Is there a gap in a qubit chain with the moves 001 ↔ 010 and 011 ↔ 101?

Each site of an infinite chain has the states |0⟩, |1⟩, and H = Σhᵢ, where hᵢ acts on 3 consecutive sites as P₁ + P₂ + P₃, with orthogonal projectors on
P₁: 2|001⟩ − 3|010⟩
P₂: |011⟩ − 3|101⟩
P₃: the span of |100⟩, |111⟩
Bound Δ, the infimum of the positive spectrum over all finite defects and domain walls between zero-energy states.

All bounds are rounded outwards (lower ones down, upper ones up). The percentage width comes from the printed bounds, as does the percentage after “at least”, which is rounded down.

The moves conserve the count N(1). Up to period 3, the repeating pattern on which no term acts is 0.

Upper bounds. H maps a finite defect in such patterns only to other shapes and positions of it, and any positive level among these is at least Δ (z is the Bloch phase per step, tried at ±1). A search of hundreds of defects for low levels gave this example:
- …000 1 000… only hops, in steps of 1. On it 13H = 26 − 6z − 6z⁻¹. At z = 1 this is 14/13.

On 4 sites, h₁+h₂ splits the strings on which it acts into connected classes:
0001 0010 0100: [[4,−6,0], [−6,13,−6], [0,−6,22]]/13, characteristic polynomial (x − 1)(169x² − 338x + 16), eigenvalues (13 − 3√17)/13, 1, (13 + 3√17)/13
0011 0101: [[53,−99], [−99,207]]/130, characteristic polynomial 130x² − 260x + 9, eigenvalues 0.0352, 1.96
0110 1001 1010: [[13,0,−39], [0,170,−60], [−39,−60,207]]/130, characteristic polynomial (x − 1)(130x² − 260x + 9), eigenvalues 0.0352, 1, 1.96
0111 1011 1101: [[11,−3,0], [−3,10,−3], [0,−3,9]]/10, characteristic polynomial (x − 1)(100x² − 200x + 81), eigenvalues (10 − √19)/10, 1, (10 + √19)/10
1000 (and 2 more with this spectrum): 1
1111: 2

On 5 sites, h₁+h₂+h₃ has these lowest classes:
00001 00010 00100 01000: [[4,−6,0,0], [−6,13,−6,0], [0,−6,26,−6], [0,0,−6,22]]/13, characteristic polynomial (x − 1)(169x³ − 676x² + 656x − 32), eigenvalues 0.0515, 1, 1.51, 2.44
00011 00101 00110 01001 01010: [[53,−99,0,0,0], [−99,247,0,−60,0], [0,0,53,0,−99], [0,−60,0,260,−60], [0,0,−99,−60,297]]/130, eigenvalues 0.0656, 0.128, 1.57, 2.36, …
00111 01011 01101 10011 10101: [[183,−99,0,0,0], [−99,220,−39,0,0], [0,−39,130,0,−39], [0,0,0,183,−99], [0,0,−39,−99,324]]/130, eigenvalues 0.632, 0.932, 1.15, 2.36, …
01100 10001 10010 10100: [[143,0,0,−39], [0,170,−60,0], [0,−60,260,−60], [−39,0,−60,337]]/130, characteristic polynomial (x − 1)(x − 2)(1690x² − 6760x + 5347), eigenvalues 1, 1.09, 2, 2.91
01110 10110 11001 11010: [[143,−39,0,0], [−39,130,0,−39], [0,0,170,−60], [0,−39,−60,207]]/130, characteristic polynomial (x − 1)(x − 2)(1300x² − 2600x + 1143), eigenvalues 0.652, 1, 1.35, 2
01111 10111 11011 11101: [[21,−3,0,0], [−3,20,−3,0], [0,−3,10,−3], [0,0,−3,19]]/10, characteristic polynomial (x − 2)(50x³ − 250x² + 386x − 177), eigenvalues 0.833, 1.78, 2, 2.39

A short certificate, checked exactly, is M = 0.8{h₁,h₂} + 0.07{h₂,h₃} + 0.13{h₃,h₄} + 1.03{h₁,h₃} − 0.03{h₂,h₄} + {h₁,h₄} + ΣᵢΣ_P aᵢ(P) Pᵢ ≥ 0, where h = ΣP:
projector | a₁, a₂, a₃, a₄ | 1 − Σa
P₁ | −1, 0.65, 0.25, 0.24 | 0.86
P₂ | −1.3, 0.5, 0.35, 0.59 | 0.86
P₃ | 0.01, 0.01, 0.02, 0.1 | 0.86
The anticommutators have total weight 1 at each distance up to 3, as in H², and farther terms commute and have products ≥ 0. So the translates of M add up to at most H² − 0.86H, and Δ ≥ 0.86.

Lower bounds. Let εₘ be the least nonzero level of m consecutive terms with open ends. Terms more than 2 apart commute, so their products are ≥ 0, and ‖h‖ ≤ 1. Squaring the block and adding its translates, as Knabe did, then gives Δ ≥ (mεₘ − 2²)/(m − 2), which no length below makes positive. More flexibly, a semidefinite program makes Σᵢⱼhᵢhⱼ/(m − |i − j|) − γΣhᵢ/m + Y⊗1 − 1⊗Y ≥ 0 on the block, where Y acts on the excited states of m − 1 terms, within each class of strings that they connect. Over all translates Y cancels and only distant products are missing, so H² ≥ γH and Δ ≥ γ.
m | largest matrix | εₘ ≥ | in the class of | unknowns in Y | γ | seconds
3 | 5 | 0.0514 | 00001 | 25 | 0.709 | 0.04
4 | 9 | 0.0516 | 000001 | 75 | 1.07692 | 0.05
5 | 14 | 0.0516 | 0000001 | – | not run | 0.01
6 | 28 | 0.0516 | 00000001 | – | not run | 0.02
7 | 48 | 0.0516 | 000000001 | – | not run | 0.03
8 | 90 | 0.0516 | 0000000001 | – | not run | 0.06
9 | 165 | 0.0516 | 00000000001 | – | not run | 0.1

What mattered at m = 4. Each version of that inequality is limited by a worst block state (uncertified), whose products at distance 0, 1, … add up to about the best γ, in units of its energy. With Y = 0 it has 6, 54, 8, 32% of its energy on successive terms, whereas Y forces equal shares.
version | % of its energy in the leading parts of h | products by distance | γ
Y = 0 | P₁: 95, P₃: 4, P₂: 1 | 1.000, −0.391, −1.197, 0.274 | none
no products beyond distance 2 | P₂: 83, P₃: 13, P₁: 4 | 1.000, −0.188, −0.032 | 0.779
full | P₃: 93, P₁: 7 | 1.000, 0.363, −0.286, ≈0 | 1.07692

So 1.07692 ≤ Δ ≤ 14/13, a width of under 0.001% of the upper bound. The level ε₉ ≤ 0.0517, with ≈0, ≈0, ≈0, ≈0, ≈0, <1, 4, 55, 41% of its energy on successive terms, lies at least 95% below Δ: the ends put it inside the bulk gap.